Weighted clusters for the mixed-spin (1, 1/2) Heisenberg model on a partly bond-decorated maple-leaf lattice, J = (1, 1, 1, 1)

Spins 1 (A sites) and 1/2 (B sites) sit on the infinite maple-leaf lattice with an extra site on each bond of one kind. Its 2D cell has twelve sites (A1 to A6, B1 to B6), and A6(0,−1) is A6 shifted by (0,−1) cells. Each cell's 21 bonds form four symmetry classes:
class 1, J₁ = 1: A1–A2, A1–A3, A2–A3, A4–A5, A4–A6, A5–A6 (original bonds, making triangles)
class 2, J₂ = 1: A1–A6(0,−1), A2–A4, A3–A5(1,0) (original bonds, making dimers)
class 3, J₃ = 1: A1–B6, A2–B1, A3–B3, A4–B4, A5–B2, A6–B5 (making dimers)
class 4, J₄ = 1: A1–B2(1,0), A2–B5(0,−1), A3–B4, A4–B6(0,1), A5–B1, A6–B3(−1,0) (making dimers)
H = Σ J Sᵢ·Sⱼ counts each bond once, with ħ = 1. Bound the ground-state energy per site, e.

Bounds are rounded outwards (lower ones down, upper ones up). Unless stated otherwise, gaps and percentages come from the printed numbers.

Let c₁, c₂, c₃, c₄ be the means of ⟨S·S⟩ over each class. Then e = 0.5 c₁ + 0.25 c₂ + 0.5 c₃ + 0.5 c₄. Adding angular momenta shows c₃ + c₄ ≥ −3/2 on a two-arm star (B1, A2, A5) and 2c₁ + c₂ + c₃ + c₄ ≥ −5 on a five-arm star (A1, B6, B2(1,0), A2, A3, A6(0,−1)). Multiplying by 0.25 and 0.25 and summing gives e ≥ −1.6250.

Any state bounds e from above. These repeat a unit along the given cell vectors, perhaps with commuting or disjoint gates on top, so that interval arithmetic can evaluate them on the infinite lattice.
optimized unit | repeated by | e ≤
24 unentangled spins | (1,2) (1,0) | −0.9407
twelve spins with 21 commuting gates exp(−iθSᶻSᶻ), one a bond, in local axes | (1,0) (0,1) | −1.1278
two 12-site clusters | (1,2) (1,0) | −1.1028
two 12-site clusters joined by six 3-site gates | (1,2) (1,0) | −1.1773

For Anderson's cluster bound, spread one cell's total couplings, 6 for c₁, 3 for c₂, 6 for c₃ and 6 for c₄, over the matching terms in a cluster, to make an operator W. Averaged over its symmetry copies, ⟨W⟩ = 12e in the ground state, so e ≥ λ/12 for its lowest eigenvalue λ. The weights can be tuned, and other terms added with weights that cancel over equivalent places, since neither changes that average. These are six of 49 clusters tried with tuned weights, each the best trade-off of bound and simplicity in its size range, except V, picked as a weaker contrast:
I, A1 with three of its five neighbours and one further site: A1, A3, A2, B2(1,0), A5(1,0)
II, A1 with its five neighbours and one further site: A1, A3, A2, B2(1,0), B6, A6(0,−1), B5(0,−1)
III, A1 with its five neighbours and two further sites: A1, A3, A2, B2(1,0), B6, A6(0,−1), B5(0,−1), A4(0,−1)
IV, A1 with its five neighbours and four further sites: A1, A3, A2, B2(1,0), B6, A6(0,−1), B5(0,−1), A5(1,0), A4(0,−1), B4
V, a class-2 bond with its eight neighbours: A1, A6(0,−1), B6, B5(0,−1), A2, A4(0,−1), A3, A5(0,−1), B2(1,0), B3(−1,−1)
VI, A1 with its five neighbours and five further sites: A1, A3, A2, B2(1,0), B6, A6(0,−1), B5(0,−1), A5(1,0), A4(0,−1), A5(0,−1), B4

The table has certified lower bounds on e, with the number of free weights in brackets. The gap is from a row's best bound to the best trial state's energy, relative to that energy's magnitude, 1.1773.
cluster | sites | bonds by class | equal weights | tuned weights | added pair terms | added four-site terms | gap | seconds
I | 5 | 3+1+1+1 | −1.5070 | −1.4776 (2) | −1.4474 (4) | none free | 23% | <0.1
II | 7 | 3+1+2+2 | −1.4010 | −1.3699 (4) | −1.3256 (9) | −1.3222 (12) | 12% | 0.2
III | 8 | 4+1+2+3 | −1.4858 | −1.3567 (6) | −1.3237 (15) | −1.3170 (36) | 12% | 1
IV | 10 | 4+2+3+4 | −1.4727 | −1.3390 (9) | −1.3064 (29) | not run | 11% | 3
V | 10 | 6+1+2+4 | −1.3768 | −1.3482 (3) | −1.3150 (7) | −1.3096 (10) | 11% | 1
VI | 11 | 6+2+3+4 | −1.4068 | −1.3326 (11) | −1.3001 (39) | not run | 10% | 30
On VI, tuned weights close 32% of the gap from −1.4068 and added pair terms 14%.

Number the sites of IV from 1 to 10. Each row's terms share its weight evenly.
for | terms | equal weight | mean in a ground state of that W | tuned weight
c₁ | 1–2 | 1.5 | −0.419 | 2.4
c₁ | 1–3 | 1.5 | −1.356 | 2.2
c₁ | 2–3 | 1.5 | −0.022 | 1.8
c₁ | 6–9 | 1.5 | −1.493 | −0.4
c₂ | 1–6 | 1.5 | −1.214 | 2.1
c₂ | 2–8 | 1.5 | −1.446 | 0.9
c₃ | 1–5 | 2 | −0.695 | 4.2
c₃ | 4–8 | 2 | −0.914 | 0.9
c₃ | 6–7 | 2 | −0.642 | 0.9
c₄ | 1–4 | 1.5 | −0.353 | 3
c₄ | 2–10 | 1.5 | −0.936 | 0.7
c₄ | 3–7 | 1.5 | −0.806 | 0.9
c₄ | 5–9 | 1.5 | −0.736 | 1.4
Equal weights let c₁ be −1.493 on 6–9 but −0.022 on the equivalent 2–3. Tuning gives these two terms the weights −0.40 and 1.8, and both means become −0.677 in a mixture of the tuned W's lowest states. For total Sᶻ = 0, 1, 2, 3, 4, W's lowest levels are −16.0708, −16.0708, −15.9776, −15.3596, −13.6610, and no other sector goes below the least of them. With these rounded weights, interval Cholesky factorization proves W ≥ −16.0708, so e ≥ −1.3393. The table's −1.3390 comes from a separate certificate, with the weights tuned to seven decimals.

That optimum still tells apart operators that the lattice makes equivalent. Added terms equalize the sets (a), (b) and (c) in turn, each the best of up to four tried, using seven of the 20 further free weights.
set | added terms | mean just before its turn | weight
(a) | S·S on 2–6 | 0.490 | 0.48
(a) | S·S on 3–8 | −0.052 | −0.48
(b) | S·S on 1–7 | 0.364 | −0.2
(b) | S·S on 2–4 | 0.363 | −1.06
(b) | S·S on 3–10 | 0.104 | −0.35
(b) | S·S on 5–6 | 0.419 | 1.61
(c) | (S·S)² on 1–2 | 1.614 | 0.09
(c) | (S·S)² on 1–3 | 1.623 | 0.12
(c) | (S·S)² on 2–3 | 1.443 | −0.36
(c) | (S·S)² on 6–9 | 1.722 | 0.15
The 13 earlier weights are now 2.43, 2.61, 0.97, −0.01, 2.96, 0.04, 4.09, 1.71, 0.2, 4.64, 0.33, 0.24, 0.79. With this rounding, W ≥ −15.7344, so e ≥ −1.3112, a gain of 0.0281. With unrounded weights, the three steps bring 62%, 25% and 13% of the gain. The table's −1.3064 comes from a separate certificate, with all 29 free weights tuned to seven decimals.

The best lower bound is the table's entry for VI with added pair terms, whose certificate isn't printed. So −1.3001 ≤ e ≤ −1.1773, which is 0.2366 to 0.3594 below the unentangled state's −0.9407. Diagonalizing 12 sites with periods (1,0) (0,1) gives an uncertified −1.2742.
uncertified mean | optimum of cluster VI | best trial state | difference × coefficient in e
c₁ | −0.6360 | −0.5885 | 0.0238
c₂ | −1.2221 | −1.1816 | 0.0101
c₃ | −0.6788 | −0.5849 | 0.0470
c₄ | −0.6742 | −0.5905 | 0.0419
The last column adds up to 0.1228, which is cluster VI's gap.

Retuning cluster IV, without added terms, at other values of J₂ gives these bounds, beside its uncertified means:
J₂ | e ≥ | c₁ | c₂ | c₃ | c₄
0.25 | −1.1340 | −0.75 | −0.81 | −0.77 | −0.65
0.5 | −1.1923 | −0.72 | −1.04 | −0.75 | −0.65
0.75 | −1.2620 | −0.70 | −1.18 | −0.72 | −0.66
1.25 | −1.4215 | −0.66 | −1.36 | −0.68 | −0.66
1.5 | −1.5082 | −0.64 | −1.41 | −0.66 | −0.66
2 | −1.6903 | −0.60 | −1.50 | −0.63 | −0.65
Used as a trial state at another J₂, the original ground state has energy e + (0.25 c₂)(J₂ − 1), which can't be below that row's bound. Since e ≤ −1.1773, J₂ = 0.25 gives c₂ ≤ (−1.1340 + 1.1773)/(−0.1875) ≤ −0.230.